Completing the square for LiH₂⁴⁺ as a bent triatomic

Nuclei 1–3, of charges 1, 3, 1, are fixed in the xy plane with R₁₂ = 2, R₂₃ = 2 and an angle of 120° at 2, which the x axis bisects. An electron in ℝ³, at distances r₁, r₂, r₃ from them, has H = −½Δ − 1/r₁ − 3/r₂ − 1/r₃ in atomic units. We bound its ground energy E from below by an inequality that holds point by point.

Bounds are rounded outwards (lower ones down, upper ones up). Gaps, and the percentages of them closed, come from the printed numbers.

For any real vector field F, ‖∇ψ + Fψ‖² ≥ 0 shows that E is at least the infimum of W = V + ½div F − ½|F|², V being H's potential. With unit vectors uᵢ pointing away from the nuclei, div uᵢ = 2/rᵢ. So F = u₁ + 3u₂ + u₃ cancels V exactly, but reaches |F| = 5 far away and proves only E ≥ −12.5.

The point group C₂v makes the sites within {1,3} equivalent. The distances are
site | to 1 | to 2 | to 3
1 | 0 | 2 | 3.46
2 | 2 | 0 | 2

Keep those cusps but let F = Σ fᵢuᵢ weaken with tᵢ = rᵢ/(rᵢ + 2). Then V + ½div F = Σ [(fᵢ − Zᵢ)/rᵢ + ½uᵢ·∇fᵢ], Zᵢ being the charges. Tuning the coefficients, and then searching among round ones nearby, gives
f₁ = 1 − 2.5t₁ + 2.5t₁² − t₁t₂ − t₁t₃,
f₂ = 3 − 6t₂ − 5t₂² + 6.5t₂(t₁+t₃),
and the others by symmetry. Far away every t is 1, so Σ fᵢ = 2×(−1) + 5 = 3 and W = −4.5. At some nearer points, in floating point, with W from the two rounded columns before it:
point | all tᵢ | all fᵢ | V + ½div F | ½F² | W
centroid | 0.47 0.25 0.47 | 0.04 2.71 0.04 | −1.941 | 3.632 | −5.573
midway 1–2 | 0.33 0.33 0.57 | 0.14 2.40 0.01 | −2.540 | 2.560 | −5.100
midway 1–3 | 0.46 0.33 0.46 | 0.01 2.46 0.01 | −2.130 | 3.015 | −5.145
2 beyond 1, seen from the centroid | 0.50 0.66 0.73 | −0.32 2.13 −0.34 | −1.095 | 1.109 | −2.204
2 beyond 2, seen from the centroid | 0.63 0.50 0.63 | −0.30 2.87 −0.30 | −0.919 | 2.768 | −3.687
At a nucleus W stays finite, but can depend on the direction of approach: −5.35 ± 0.26 at 1 and −5.04 ± 0.50 at 2. The lowest value that a search finds is −5.751, at the distances 2.1, 0.22, 2.1 from the nuclei. Points prove nothing between them, so interval arithmetic covers space, up to symmetry, with about 10000 boxes, and proves W ≥ −5.76 in all of them and beyond. Hence E ≥ −5.76.

W is concave in the coefficients, so tuning them is a convex problem. The proved floors below come from unrounded coefficients, tuned with a penalty on their size and a margin far away to spare boxes; the last column is the optimum without those, on sample points and uncertified. If ten million boxes give no proof, the penalty is raised, and the table counts only the last try. Gaps are measured from the top of −5.515 ≤ E ≤ −5.482, which 17 Sturmian shells give in 2.9 s.
terms in fᵢ | coefficients | E ≥ | gap/(−E) | boxes | time | optimum
tᵢ | 2 | −6.93 | 26% | 2000 | 0.3 s | −6.91
up to tᵢ² | 4 | −6.17 | 13% | 4000 | 0.4 s | −6.08
up to tᵢ⁴ | 8 | −5.65 | 3.1% | 30000 | 0.5 s | −5.64
up to tᵢ², tᵢtⱼ | 7 | −5.72 | 4.3% | 10000 | 0.6 s | −5.70
up to tᵢ³, tᵢtⱼ | 9 | −5.593 | 2.0% | 30000 | 1.4 s | −5.590
up to tᵢ⁴, tᵢtⱼ, tᵢ²tⱼ, tᵢtⱼ² | 17 | −5.5083 | 0.48% | 2000000 | 5.7 s | −5.5080

From the optimum −6.08, two more powers of tᵢ close 74% of the gap, and the products tᵢtⱼ instead close 64%. In the second row, 50% of the optimum's Lagrange multipliers sit within 0.1 of {1,3}, where W swings over −4.34 ± 1.74 with the direction. With the products that swing is ± 0.44. Leaving out one product and its symmetric partners lowers the optimum −5.70 to −5.87 for t₁t₂ (2 apart), but widens the fourth row's optimal gap by under a fifth for t₁t₃ (3.46 apart).